Bounds from concavity in the mass-imbalanced Hubbard model on the zigzag ladder at n = 1

Spin-½ electrons move on an infinite one-dimensional lattice. The bonds are of two types:
  α (first neighbours): j–(j+1), with t↑ = 1, t↓ = 0.4
  β (second neighbours): j–(j+2), with t↑ = 0.5, t↓ = 0.2
Each site has four bonds.

  H = Σ_bonds [−t↑ T↑_ij − t↓ T↓_ij] + Σ_sites U d_i,

with T↑_ij = c†_i↑ c_j↑ + h.c., T↓_ij = c†_i↓ c_j↓ + h.c., n_i = n_i↑ + n_i↓ and d_i = n_i↑ n_i↓. Here U = 16. There is n = 1 electron per site, with any magnetization, and e is the ground-state energy per site. What do energy bounds at other values of U prove about w = ⟨∂H/∂U⟩ per site, in any ground state at U = 16?

Bounds on e and w are rounded outwards (lower ones down, upper ones up). Gaps come from the printed numbers.

Here w = ⟨d_i⟩, averaged over equivalent terms. The ground state at U = 16 is a trial state at any other U, so e(U) ≤ e(16) + (U − 16)w. A lower bound at a larger U therefore limits w from below, and one at a smaller U from above.

Lower bounds come from Anderson's argument. In a symmetry-averaged state equivalent terms have equal means, so one cell of H − μ Σ n_i has the same mean as any cluster operator h with the same total coefficient for each type of term. That mean is at least the lowest level of h over all particle numbers. The coefficients are optimized on the sites 0 1 2 3, and then on 0 1 2 3 4 5 6, there with T_ij and S_i·S_j allowed on further pairs (T_ij = Σ_σ (c†_iσ c_jσ + h.c.) and S_i the spin at i), in 8 s a point. Upper bounds are from matrix-product states of bond dimension up to 56. The gap between the two is given relative to the energy that the upper bound gains over uncorrelated sites, filled at random so as to minimize just the on-site terms. These have energy 0.

At U = 16, with sites numbered from 1 as listed, the coefficients on four sites, at μ = 7.81, round to
  h = −0.22(T↓_12 + T↓_34)/2 − 0.18 T↓_23 − 0.2(T↓_13 + T↓_24)/2 − 0.49(T↑_12 + T↑_34)/2 − 0.51 T↑_23 − 0.5(T↑_13 + T↑_24)/2 + 0.23(d_1 + d_4)/2 + 15.77(d_2 + d_3)/2 − 0.03(n_1 + n_4)/2 − 7.78(n_2 + n_3)/2.
With 0, 1, 2, … electrons the lowest levels are about 0.00, −4.46, −7.886, −7.903, −7.912, −7.82, −7.70, −4.13, 0.38. The proved minimum gives e ≥ −7.9119 + 7.81 = −0.1019. A separate certificate, not shown, has less rounded coefficients, and its own minimum over all particle numbers gives −0.1013.

At U = 32, the coefficients on four sites, at μ = 16.26, round to
  h = −0.21(T↓_12 + T↓_34)/2 − 0.19 T↓_23 − 0.2(T↓_13 + T↓_24)/2 − 0.49(T↑_12 + T↑_34)/2 − 0.51 T↑_23 − 0.5(T↑_13 + T↑_24)/2 + 0.16(d_1 + d_4)/2 + 31.84(d_2 + d_3)/2 − 0.01(n_1 + n_4)/2 − 16.25(n_2 + n_3)/2.
The levels are about 0.00, −8.66, −16.300, −16.307, −16.310, −16.24, −16.16, −8.83, −0.52. The proved minimum gives e ≥ −16.3097 + 16.26 = −0.0497. A separate certificate with less rounded coefficients gives −0.0496.

The table's other lower bounds, including all those on 7 sites, come from separate certificates that are not shown. Unless stated otherwise, what follows uses the better lower bound in each row.
U | lower bound, 4 sites | lower bound, 7 sites | upper bound | gap
0 | −1.0211 | −0.9546 | – | –
4 | −0.3965 | −0.3434 | – | –
8 | −0.2080 | −0.1829 | −0.1756 | 4.2%
12 | −0.1367 | −0.1231 | – | –
16 | −0.1013 | −0.0926 | −0.0905 | 2.3%
24 | −0.0666 | −0.0619 | – | –
32 | −0.0496 | −0.0464 | −0.0456 | 1.8%
48 | −0.0329 | −0.0312 | – | –
64 | −0.0246 | −0.0234 | – | –

The chords from U = 16 are:
  to 0: w ≤ (−0.0905 + 0.9546)/16 ≤ 0.055
  to 4: w ≤ (−0.0905 + 0.3434)/12 ≤ 0.022
  to 8: w ≤ (−0.0905 + 0.1829)/8 ≤ 0.012
  to 12: w ≤ (−0.0905 + 0.1231)/4 ≤ 0.009
  to 24: w ≥ (−0.0619 + 0.0905)/8 ≥ 0.003
  to 32: w ≥ (−0.0464 + 0.0905)/16 ≥ 0.002
  to 48: w ≥ (−0.0312 + 0.0905)/32 ≥ 0.001
  to 64: w ≥ (−0.0234 + 0.0905)/48 ≥ 0.001
So 0.003 ≤ w ≤ 0.009, from U = 24 and 12. The trial state has 0.006 (uncertified). With four sites the range is 0.002 to 0.012.

At U = 8 the best chords go to 12 and 4: w ≥ (−0.1231 + 0.1756)/4 ≥ 0.013 and w ≤ (−0.1756 + 0.3434)/4 ≤ 0.042, against 0.020 in the trial state.
At U = 32 the best chords go to 48 and 24: w ≥ (−0.0312 + 0.0456)/16 ≥ 0.000 and w ≤ (−0.0456 + 0.0619)/8 ≤ 0.003, against 0.001 in the trial state.
Thus w falls by at least 0.01 from U = 8 to 32. Concavity also fills in the table: e(20) is at least the average of −0.0926 and −0.0619, so at least −0.0773, and at most −0.0905 + 4 × (0.009) ≤ −0.0545.